From DQ towards DQG, one inequality at a time: the 1,3-butadiene radical anion (H₂CCHCHCH₂⁻), (5e, 4o)

The model geometry is planar C2h, with these bond lengths in Å: C1–C2, C3–C4 1.39; C2–C3 1.39; C1–H1, C4–H6 1.08; C1–H2, C4–H5 1.08; C2–H3, C3–H4 1.09. Angles: C3–C2–C1 127°, H3–C2–C1 117°, H1–C1–C2 122°, H2–C1–C2 122°. Dihedrals: C4–C3–C2–C1 180°, C3–C2–C1–H1 180°. H is the Coulomb Hamiltonian of 5 electrons in the 4 natural orbitals of a ²Au CASSCF/cc-pVDZ solution, with 13 inner orbitals (7 ag, 6 bu) kept full. This finite model is defined by its integrals in double precision, and its lower bounds say nothing about the continuum.

Orbitals (C2h labels; main atomic weights):
1 (au): π(C–C); C2/C3 2p 74%, C1/C4 2p 26%
2 (bg): π(C1–C2, C3–C4); C1/C4 2p 73%, C2/C3 2p 25%
3 (au): π*(C1–C2, C3–C4); C1/C4 2p 71%, C2/C3 2p 24%
4 (bg): π*(C–C); C2/C3 2p 70%, C1/C4 2p 26%

The determinant Φ with occupations |2210⟩ and unpaired spins up lies at −154.8482 hartree. E is H's lowest doublet eigenvalue, in millihartree (mEh) from there, and −E will be called the correlation energy. Starting from the DQ lower bound, how much does each short violated inequality of type G buy?

Energy bounds are rounded outwards (lower ones down, upper ones up). The gaps and percentages that follow come from the printed numbers.

⟨H⟩ is linear in the one- and two-electron density matrices (the moments), so its minimum under conditions that every state obeys is a lower bound, here certified in interval arithmetic. The minimizing moments are called the optimum. With annihilators a, occupations n = a†a and their total N, ⟨B†B⟩ ≥ 0 for any linear combination B of monomials aa (D), a†a† (Q) or a†a (G). With S_z = S = 1/2, the sum rules are ⟨X(N↑ − 3)⟩ = ⟨X(N↓ − 2)⟩ = ⟨XS₊⟩ = 0 for X = 1 or a†a.

Full CI (10 ²Au functions) gives a state Ψ with the leading weights |2210⟩ 0.957, |2111⟩ 0.024, |2012⟩ 0.0074, |1121⟩ 0.0062, |0212⟩ 0.0044 and occupations 1.985, 1.955, 1.006, 0.054. Ψ proves E ≤ −28.8280 and is numerically exact, so a lower bound's gap to that is its own slack. DQ gives E ≥ −36.51, a gap of 27% of the correlation energy, and DQG gives E ≥ −28.8416 (0.047%, in 0.03 s). Each step below finds a few monomials that expose a violation in the last optimum, imposes the condition on all their combinations (a small block of its matrix), and minimizes again. Progress is given as a share of the way from DQ to DQG. Moments are uncertified, and those of the DQ optimum include the occupations 1.973, 1.943, 1.015, 0.070.

Step 1. The optimum violates G on orbitals 1 [π(C–C)], 2 [π(C1–C2, C3–C4)], 3 [π*(C1–C2, C3–C4)] and 4 [π*(C–C)]. Take B₁ = a†₃↓a₂↓, B₂ = a†₁↓a₄↓ and B₃ = a†₃↑a₄↑.
rounded mean of | Ψ | DQ
B₁†B₁ = n₂↓(1−n₃↓) = n₂↓ − n₂↓n₃↓ | 0.966 | 0.963
B₂†B₂ = (1−n₁↓)n₄↓ = n₄↓ − n₁↓n₄↓ | 0.005 | 0.018
B₃†B₃ = (1−n₃↑)n₄↑ = n₄↑ − n₃↑n₄↑ | 0.016 | 0.017
B₁†B₂ = a†₂↓a₃↓a†₁↓a₄↓ = −a†₁↓a†₂↓a₄↓a₃↓ | 0.022 | 0.130
B₁†B₃ = a†₂↓a₃↓a†₃↑a₄↑ = a†₂↓a†₃↑a₄↑a₃↓ | 0.125 | 0.134
B₂†B₃ = a†₄↓a₁↓a†₃↑a₄↑ = −a†₃↑a†₄↓a₄↑a₁↓ | 0.003 | 0.001
For B = B₁ − 3B₂ − 3B₃, the last column gives ⟨B†B⟩ = 0.963 + 9×0.018 + 9×0.017 − 6×0.130 − 6×0.134 + 18×0.001 = −0.288, against 0.327 in Ψ. Then E ≥ −34.89, up by 1.62, and 21% of the way.

Step 2. The optimum violates G on orbitals 1 [π(C–C)] and 4 [π*(C–C)]. Take B₁ = a†₄↑a₁↓ and B₂ = a†₁↑a₄↓.
rounded mean of | Ψ | after step 1
B₁†B₁ = n₁↓(1−n₄↑) = n₁↓ − n₁↓n₄↑ | 0.961 | 0.948
B₂†B₂ = (1−n₁↑)n₄↓ = n₄↓ − n₁↑n₄↓ | 0.004 | 0.002
B₁†B₂ = a†₁↓a₄↑a†₁↑a₄↓ = −a†₁↑a†₁↓a₄↓a₄↑ | 0.065 | 0.081
For B = B₁ − 8B₂, the last column gives ⟨B†B⟩ = 0.948 + 64×0.002 − 16×0.081 = −0.220, against 0.177 in Ψ. Then E ≥ −34.40, up by 0.49, and 28% of the way.

Step 3. The optimum violates G on orbital 4 [π*(C–C)]. For B = a†₄↑a₄↓, B†B = (1−n₄↑)n₄↓ = n₄↓ − n₄↑n₄↓ has the mean 0.005 in Ψ, but −0.004 in that optimum. Then E ≥ −34.16, up by 0.24, and 31% of the way.

Step 4. The optimum violates G on orbitals 2 [π(C1–C2, C3–C4)] and 4 [π*(C–C)]. Take B₁ = a†₄↑a₂↓ and B₂ = a†₄↑a₄↓.
rounded mean of | Ψ | after step 3
B₁†B₁ = n₂↓(1−n₄↑) = n₂↓ − n₂↓n₄↑ | 0.958 | 0.948
B₂†B₂ = (1−n₄↑)n₄↓ = n₄↓ − n₄↑n₄↓ | 0.005 | 0.000
B₁†B₂ = (1 − n₄↑)a†₂↓a₄↓ | 0.062 | 0.067
In the last column B₂ has a mean square of about zero, which by Cauchy–Schwarz leaves no room for such a cross term. For B = B₁ − 9B₂, ⟨B†B⟩ = 0.948 + 81×0.000 − 18×0.067 = −0.258, against 0.247 in Ψ. Then E ≥ −33.41, up by 0.75, and 40% of the way.

Step 5. The optimum violates G on orbitals 1 [π(C–C)], 2 [π(C1–C2, C3–C4)], 3 [π*(C1–C2, C3–C4)] and 4 [π*(C–C)]. Take B₁ = a†₄↓a₂↓, B₂ = a†₄↑a₂↑ and B₃ = a†₁↓a₃↓.
rounded mean of | Ψ | after step 4
B₁†B₁ = n₂↓(1−n₄↓) = n₂↓ − n₂↓n₄↓ | 0.966 | 0.961
B₂†B₂ = n₂↑(1−n₄↑) = n₂↑ − n₂↑n₄↑ | 0.962 | 0.954
B₃†B₃ = (1−n₁↓)n₃↓ = n₃↓ − n₁↓n₃↓ | 0.005 | 0.011
B₁†B₂ = a†₂↓a₄↓a†₄↑a₂↑ = −a†₂↓a†₄↑a₄↓a₂↑ | −0.003 | −0.003
B₁†B₃ = a†₂↓a₄↓a†₁↓a₃↓ = a†₁↓a†₂↓a₄↓a₃↓ | −0.022 | −0.101
B₂†B₃ = a†₂↑a₄↑a†₁↓a₃↓ = a†₁↓a†₂↑a₄↑a₃↓ | −0.062 | −0.094
For B = B₁ + B₂ + 7B₃, the last column gives ⟨B†B⟩ = 0.961 + 0.954 + 49×0.011 − 2×0.003 − 14×0.101 − 14×0.094 = −0.282, against 0.991 in Ψ. Then E ≥ −33.09, up by 0.32, and 45% of the way.

Step 6. The optimum violates G on orbitals 1 [π(C–C)], 2 [π(C1–C2, C3–C4)], 3 [π*(C1–C2, C3–C4)] and 4 [π*(C–C)]. Take B₁ = a†₄↑a₁↓, B₂ = a†₂↑a₃↓ and B₃ = a†₃↑a₄↓.
rounded mean of | Ψ | after step 5
B₁†B₁ = n₁↓(1−n₄↑) = n₁↓ − n₁↓n₄↑ | 0.9615 | 0.9539
B₂†B₂ = (1−n₂↑)n₃↓ = n₃↓ − n₂↑n₃↓ | 0.0040 | 0.0071
B₃†B₃ = (1−n₃↑)n₄↓ = n₄↓ − n₃↑n₄↓ | 0.0002 | 0.0038
B₁†B₂ = a†₁↓a₄↑a†₂↑a₃↓ = −a†₁↓a†₂↑a₄↑a₃↓ | 0.0619 | 0.0879
B₁†B₃ = a†₁↓a₄↑a†₃↑a₄↓ = a†₁↓a†₃↑a₄↓a₄↑ | 0.0136 | 0.0552
B₂†B₃ = a†₃↓a₂↑a†₃↑a₄↓ = −a†₃↑a†₃↓a₄↓a₂↑ | 0.0009 | −0.0013
For B = B₁ − 5B₂ − 4B₃, the last column gives ⟨B†B⟩ = 0.9539 + 25×0.0071 + 16×0.0038 − 10×0.0879 − 8×0.0552 − 40×0.0013 = −0.1804, against 0.3729 in Ψ. Then E ≥ −32.77, up by 0.32, and 49% of the way.

Step 7. The optimum violates G on orbitals 1 [π(C–C)], 2 [π(C1–C2, C3–C4)], 3 [π*(C1–C2, C3–C4)] and 4 [π*(C–C)]. Take B₁ = a†₃↑a₁↓, B₂ = a†₂↑a₂↓ and B₃ = a†₄↑a₄↓.
rounded mean of | Ψ | after step 6
B₁†B₁ = n₁↓(1−n₃↑) = n₁↓ − n₁↓n₃↑ | 0.0162 | 0.0159
B₂†B₂ = (1−n₂↑)n₂↓ = n₂↓ − n₂↑n₂↓ | 0.0081 | 0.0066
B₃†B₃ = (1−n₄↑)n₄↓ = n₄↓ − n₄↑n₄↓ | 0.0045 | 0.0028
B₁†B₂ = a†₁↓a₃↑a†₂↑a₂↓ = −a†₁↓a†₂↑a₃↑a₂↓ | 0.0080 | 0.0094
B₁†B₃ = a†₁↓a₃↑a†₄↑a₄↓ = a†₁↓a†₄↑a₄↓a₃↑ | −0.0029 | −0.0057
B₂†B₃ = a†₂↓a₂↑a†₄↑a₄↓ = a†₂↓a†₄↑a₄↓a₂↑ | 0.0026 | 0.0042
For B = B₁ − B₂ + B₃, the last column gives ⟨B†B⟩ = 0.0159 + 0.0066 + 0.0028 − 2×0.0094 − 2×0.0057 − 2×0.0042 = −0.0133, against 0.0018 in Ψ. Then E ≥ −32.46, up by 0.31, and 53% of the way.

Step 8. The optimum violates G on orbitals 2 [π(C1–C2, C3–C4)], 3 [π*(C1–C2, C3–C4)] and 4 [π*(C–C)]. Take B₁ = a†₄↑a₂↓ and B₂ = a†₃↑a₃↓.
rounded mean of | Ψ | after step 7
B₁†B₁ = n₂↓(1−n₄↑) = n₂↓ − n₂↓n₄↑ | 0.9575 | 0.9485
B₂†B₂ = (1−n₃↑)n₃↓ = n₃↓ − n₃↑n₃↓ | 0.0162 | 0.0111
B₁†B₂ = a†₂↓a₄↑a†₃↑a₃↓ = −a†₂↓a†₃↑a₄↑a₃↓ | −0.1245 | −0.1188
In the last column the cross term's size exceeds the Cauchy–Schwarz limit √(0.9485×0.0111) = 0.1026. For B = B₁ + 7B₂, ⟨B†B⟩ = 0.9485 + 49×0.0111 − 14×0.1188 = −0.1708, against 0.0083 in Ψ. Then E ≥ −32.12, up by 0.34, and 57% of the way.

Step 9. The optimum violates G on orbitals 3 [π*(C1–C2, C3–C4)] and 4 [π*(C–C)]. Take B₁ = a†₃↑a₄↓ and B₂ = a†₄↑a₃↓.
rounded mean of | Ψ | after step 8
B₁†B₁ = (1−n₃↑)n₄↓ = n₄↓ − n₃↑n₄↓ | 0.0002 | 0.0038
B₂†B₂ = n₃↓(1−n₄↑) = n₃↓ − n₃↓n₄↑ | 0.0006 | 0.0027
B₁†B₂ = a†₄↓a₃↑a†₄↑a₃↓ = −a†₄↑a†₄↓a₃↓a₃↑ | −0.0001 | 0.0053
In the last column the cross term's size exceeds the Cauchy–Schwarz limit √(0.0038×0.0027) = 0.0032. For B = B₁ − B₂, ⟨B†B⟩ = 0.0038 + 0.0027 − 2×0.0053 = −0.0041, against 0.0010 in Ψ. Then E ≥ −32.05, up by 0.07, and 58% of the way.

Step 10. The optimum violates G on orbitals 1 [π(C–C)], 3 [π*(C1–C2, C3–C4)] and 4 [π*(C–C)]. Take B₁ = a†₄↑a₁↓, B₂ = a†₁↑a₄↓ and B₃ = a†₄↑a₃↓.
rounded mean of | Ψ | after step 9
B₁†B₁ = n₁↓(1−n₄↑) = n₁↓ − n₁↓n₄↑ | 0.9615 | 0.9532
B₂†B₂ = (1−n₁↑)n₄↓ = n₄↓ − n₁↑n₄↓ | 0.0044 | 0.0060
B₃†B₃ = n₃↓(1−n₄↑) = n₃↓ − n₃↓n₄↑ | 0.0006 | 0.0036
B₁†B₂ = a†₁↓a₄↑a†₁↑a₄↓ = −a†₁↑a†₁↓a₄↓a₄↑ | 0.0650 | 0.0755
B₁†B₃ = (1 − n₄↑)a†₁↓a₃↓ | −0.0084 | −0.0010
B₂†B₃ = a†₄↓a₁↑a†₄↑a₃↓ = −a†₄↑a†₄↓a₃↓a₁↑ | −0.0005 | 0.0056
For B = B₁ − 8B₂ + 6B₃, the last column gives ⟨B†B⟩ = 0.9532 + 64×0.0060 + 36×0.0036 − 16×0.0755 − 12×0.0010 − 96×0.0056 = −0.2908, against 0.1719 in Ψ. Then E ≥ −31.84, up by 0.21, and 61% of the way.

Some later steps, taken in the same way:
step | type | the block's lowest eigenvalue | E ≥ | of the way | gap over −E
15 | G | −0.0012 | −31.11 | 70% | 7.9%
20 | G | −0.00059 | −30.89 | 73% | 7.2%
30 | G | −0.000064 | −30.78 | 75% | 6.8%
33 | G | −0.000018 | −30.77 | 75% | 6.7%

At step 10, withdrawing the block of step 1, 2, 3, 4, 5, 6, 7, 8, 9 or 10 would cost 1.81, under 0.01, under 0.01, 0.18, 0.23, 0.70, 0.67, 0.39, 0.05 or 0.21 mEh. After step 33 the search finds nothing more to add. After step 33, the whole matrix still has an eigenvalue of −0.011 in G.